Stretching zero-point energy of KrF₂

Consider the 2 bonds of KrF₂, leaving out all other motion: 1 and 2 are Kr–F (1.897 Å, a = 1.59 Å⁻¹). With Δrᵢ a bond's extension and aᵢ its Morse parameter, let xᵢ = aᵢΔrᵢ ∈ ℝ, pᵢ = −i∂/∂xᵢ and yᵢ = 1 − exp(−xᵢ). Wilson's kinetic matrix and B3LYP/def2-TZVPP force constants, rounded and without couplings under 0.4%, give symmetric matrices g and f. In cm⁻¹, H = p·gp + y·fy, with

p·gp = 2.75(p₁² + p₂²) − p₁p₂,
y·fy = 26200(y₁² + y₂²) + 480y₁y₂.

Bound its lowest eigenvalue E. All claims are about this model, not about experiment.

Bounds, including any figure marked "at least" or "at most", are rounded outwards (lower ones down, upper ones up); within lower bounds, ε and d·η/2 are rounded up, and the bonds' energies down, while the full N is shrunk slightly. The percentages below come from the printed numbers.

Uncoupled, each bond would be a Morse oscillator with energy √(gᵢᵢfᵢᵢ) − gᵢᵢ/4, in all 2·267.734 = 535.468. Since |2gᵢⱼpᵢpⱼ| ≤ ε(gᵢᵢpᵢ² + gⱼⱼpⱼ²) for ε = |gᵢⱼ|/√(gᵢᵢgⱼⱼ), and likewise for f, paying for the cross terms leaves the shares (0.818, 0.818) of the gᵢᵢ and (0.99, 0.99) of the fᵢᵢ. So E ≥ 2·240.98 = 481.96, and with one quantum in bond 1 the next level is at least 960.57.

Completing a square with any vector field F(x) gives p·gp ≥ div F − F·g⁻¹F. Take F = N(y − η) for a matrix N with diagonal d, so that div F = Σdᵢ(1 − yᵢ), and put η = f⁻¹d/2. What remains is a quadratic form, and

E ≥ tr N − d·η/2 whenever f − Nᵀg⁻¹N ⪰ 0.

For N = diag(243.9, 243.9) that matrix has the pivots 3830, 2.48, and E ≥ 487.8 − 1.13. The choice N = √(gf) makes the matrix vanish. Its trace is half the sum of the harmonic frequencies 487.8, 580.9, which before their rounding is at least 534.3708. It has d = (267.19, 267.19) and η = (0.00505, 0.00505), whose unrounded values give d·η/2 ≤ 1.3501. A rounded version that passes the test exactly is N = [267.18, −23.28; −23.28, 267.18], which gives 533.010.

From above, take the product of exp(−bᵢ(1 − mᵢ)xᵢ + bᵢyᵢ), with b = (97.61, 97.61) and means ⟨y⟩ = m = (0.00508, 0.00508). Its energy is 267.06 (kinetic) + 267.05 (variances) + 1.36 (m·fm). Ritz's method multiplies it by polynomials in y. Each distance below is to the best opposite bound, 533.025330 or 533.025346, relative to the anharmonic correction 1.3501.

method | bound | distance | time
N diagonal | ≥ 486.67 | 3430% | 10 ms
N full (4 entries) | ≥ 533.0207 | 0.34% | 2 ms
degree 0 (1 function) | ≤ 535.5 | 183% | 10 ms
degree 2 (6 functions) | ≤ 533.046 | 1.5% | 10 ms
degree 4 (15 functions) | ≤ 533.02559 | 0.019% | 10 ms
degree 6 (28 functions) | ≤ 533.025346 | 0.0012% | 10 ms

Temple's inequality, with the variance 0.006490 at degree 6 and the next level's bound 960.57, gives E ≥ 533.025330. That beats the full N. So 533.025330 ≤ E ≤ 533.025346 for KrF₂, and the uncoupled value is too high by at least 2.4.

Relative to the diagonal, bonds 1 and 2 are coupled by −0.182 in g and 0.009 in f, and their y's have correlation −0.096 in the Ritz state. Ignoring it costs at most 47 from below (N diagonal) and at most 2.5 from above (a product).

Gaps and ratios use the printed bounds unless stated. Intermediate decimals and uncertified values are each rounded from full precision. The final lower bound is from Temple's inequality. The rounded N that is printed proves less.